Temple's bound by hand for the lowest S level of charges −3, −1, +7 with masses 4, 1, 16

Particles 1, 2 and 3 have charges −3, −1, +7 and masses 4, 1, 16, and move in continuous space. With ħ = 1,
H = p₁²/8 + p₂²/2 + p₃²/32 − 21/r₁ − 7/r₂ + 3/r₁₂,
where r₁ and r₂ are measured from particle 3 and p₃ = −p₁ − p₂.
The S sector has L = 0 and even parity. Its continuum starts at E∞ = −705.6, the 1s energy of the pair (1, 3), whose reduced mass is 3.2. Enclose its lowest level E₁ with a single exponential, relative to the binding energy B = E∞ − E₁.

Bounds are rounded outwards (lower ones down, upper ones up). Gaps and the final percentages come from the printed numbers.

Removing the recoil. Particle 3's kinetic energy and a share of particle 1's attraction form a hydrogenic problem, so p₃²/32 − 4.2/r₁ ≥ −16 × 4.2²/2. That leaves an atom with a fixed centre:
H ≥ H′ = p₁²/8 + p₂²/2 − 16.8/r₁ − 7/r₂ + 3/r₁₂ − 141.12

The next level. Removing the positive term 3/r₁₂ lowers the first levels to −730.1 (1s1s), −711.725 (1s2s) and −708.322… (1s3s). On 1s1s and 1s2s, r₁₂ has the matrix D ≈ [0.21582, −0.079497; −0.079497, 0.85753], and by Cauchy–Schwarz 1/r₁₂ is at least the operator that is D⁻¹ on them and 0 elsewhere (Bazley's projection). Adding 3D⁻¹ to their energies gives [−715.708, 1.334; 1.334, −708.103], with eigenvalues −715.935 and −707.876. 1s3s and the higher states stay put, so, rounding down, E₂ ≥ −708.33. With no level in between, (H − E₁)(H + 708.33) ≥ 0, which is Temple's E₁ ≥ ⟨H⟩ − σ²/(−708.33 − ⟨H⟩) for a state with ⟨H⟩ < −708.33 and variance σ².

An uncorrelated function. Take φ = exp(−67.2r₁ − 1.6r₂), with θᵢ the angle at particle i:
Hφ/φ = −706.96 − 5.3/r₂ + 3/r₁₂ − 6.72 cos θ₃.
Here ⟨1/r₂⟩ = 1.6, ⟨1/r₁₂⟩ ≈ 1.59829 and ⟨cos θ₃⟩ = 0, so ⟨H⟩ ≈ −706.9600 − 8.4800 + 4.7949 = −710.6451, which rounds up to −710.64. Also ⟨1/r₁₂²⟩ ≈ 5.08525, ⟨1/r₂²⟩ = 5.12, ⟨1/(r₂r₁₂)⟩ = 45696/9245, ⟨cos² θ₃⟩ = 1/3 and ⟨cos θ₃/r₁₂⟩ ≈ 0.0354988. The covariances of 1/r₂, 1/r₁₂ and cos θ₃ are
[2.560, 2.386, 0; 2.386, 2.531, 0.03550; 0, 0.03550, 0.3333].
Weighted by the coefficients in Hφ/φ, the diagonal gives 71.91 + 22.78 + 15.05 and the cross terms −77.31, so σ² ≈ 32.4. Subtracting 32.4/2.31 gives −724.67 ≤ E₁ ≤ −710.64.

A correlated function. Take φ = exp(−67.2r₁ − 1.2r₂ − 0.3r₁₂):
Hφ/φ ≈ −706.4213 − 5.725/r₂ + 3.375/r₁₂ − 5.04 cos θ₁ − 0.36 cos θ₂ − 5.04 cos θ₃.
Here ⟨1/r₂⟩ ≈ 1.4997, ⟨1/r₁₂⟩ ≈ 1.4989, ⟨cos θ₁⟩ ≈ 0.017840, ⟨cos θ₂⟩ ≈ 0.99906 and ⟨cos θ₃⟩ = 3571/800659, so ⟨H⟩ ≈ −706.4213 − 8.5858 + 5.0588 − 0.0899 − 0.3597 − 0.0225 = −710.4204, which rounds up to −710.42. The covariances of 1/r₂, 1/r₁₂, cos θ₁, cos θ₂ and cos θ₃ are
[2.2453, 2.1058, 0.031337, −0.0063650, −2.8415e-5; 2.1058, 2.2314, −1.1294e-4, −0.0063248, 0.031337; 0.031337, −1.1294e-4, 0.33329, −9.4120e-5, −0.33281; −0.0063650, −0.0063248, −9.4120e-5, 7.4852e-5, −9.4717e-5; −2.8415e-5, 0.031337, −0.33281, −9.4717e-5, 0.33335].
Weighted by the coefficients in Hφ/φ, the diagonal gives 73.591 + 25.417 + 8.466 + 0.000010 + 8.468 and the cross terms −97.551, so σ² ≈ 18.39. Subtracting 18.39/2.09 gives −719.22 ≤ E₁ ≤ −710.42.

For scale, a separate calculation with 111 Hylleraas terms gives −713.2731 ≤ E₁ ≤ −713.2708, whose upper end gives B ≈ 7.67. These are several choices of exp(−αr₁ − βr₂ + γr₁₂), some tuned on a coarse grid:
choice | α, β, γ | E₁ ≤ | σ² | E₁ ≥ | gap/B
hydrogenic | 67.2, 6.5882…, 0 | −709.195 | 528 | −1320 | 80
tuned for ⟨H⟩ at γ = 0 | 67.2, 3.8, 0 | −713.19 | 100.8 | −733.94 | 2.7
tuned for Temple at γ = 0 | 67.2, 1.6, 0 | −710.64 | 32.4 | −724.67 | 1.8
tuned for ⟨H⟩ | 67.2, 3.2, −0.65 | −713.256 | 52.45 | −723.91 | 1.4
tuned for Temple | 67.2, 1.2, −0.3 | −710.42 | 18.39 | −719.22 | 1.1
exact cusps | 67.2, 6.5882…, 2.4 | −711.64 | 1523 | −1172 | 60

One more term, ψ = (1 + t f) exp(−67.2r₁ − 1.2r₂ − 0.3r₁₂), with t chosen for the lower bound:
f | t | E₁ ≤ | σ² | E₁ ≥ | gap/B
(r₁₂ − r₂) | 0.025 | −710.42 | 18.3 | −719.18 | 1.1
The table leaves out f = r₁₂, r₁₂², r₁r₂ cos θ₃, (r₁ − r₂)², r₁r₂, r₁, r₂ and r₂², each of which removes under 3% of the lower bound's error. For f = (r₁₂ − r₂), in Lehmann's form, E₁ ≥ −708.33 + ‖(H + 708.33)ψ‖²/⟨ψ|H + 708.33|ψ⟩ ≈ −708.33 − (22.762 − 7.4146t + 148.12t²)/(2.0905 + 0.0094140t − 0.15673t²), which at t = 0.025 is at least −719.18.

Measured from −713.2708, that function's upper bound is 37% of B higher and its lower bound 77% lower, against 220% without repulsion. Bazley's small matrix itself gives E₁ ≥ −715.94, which is 35% lower, and so beats every Temple bound from these one- and two-term functions.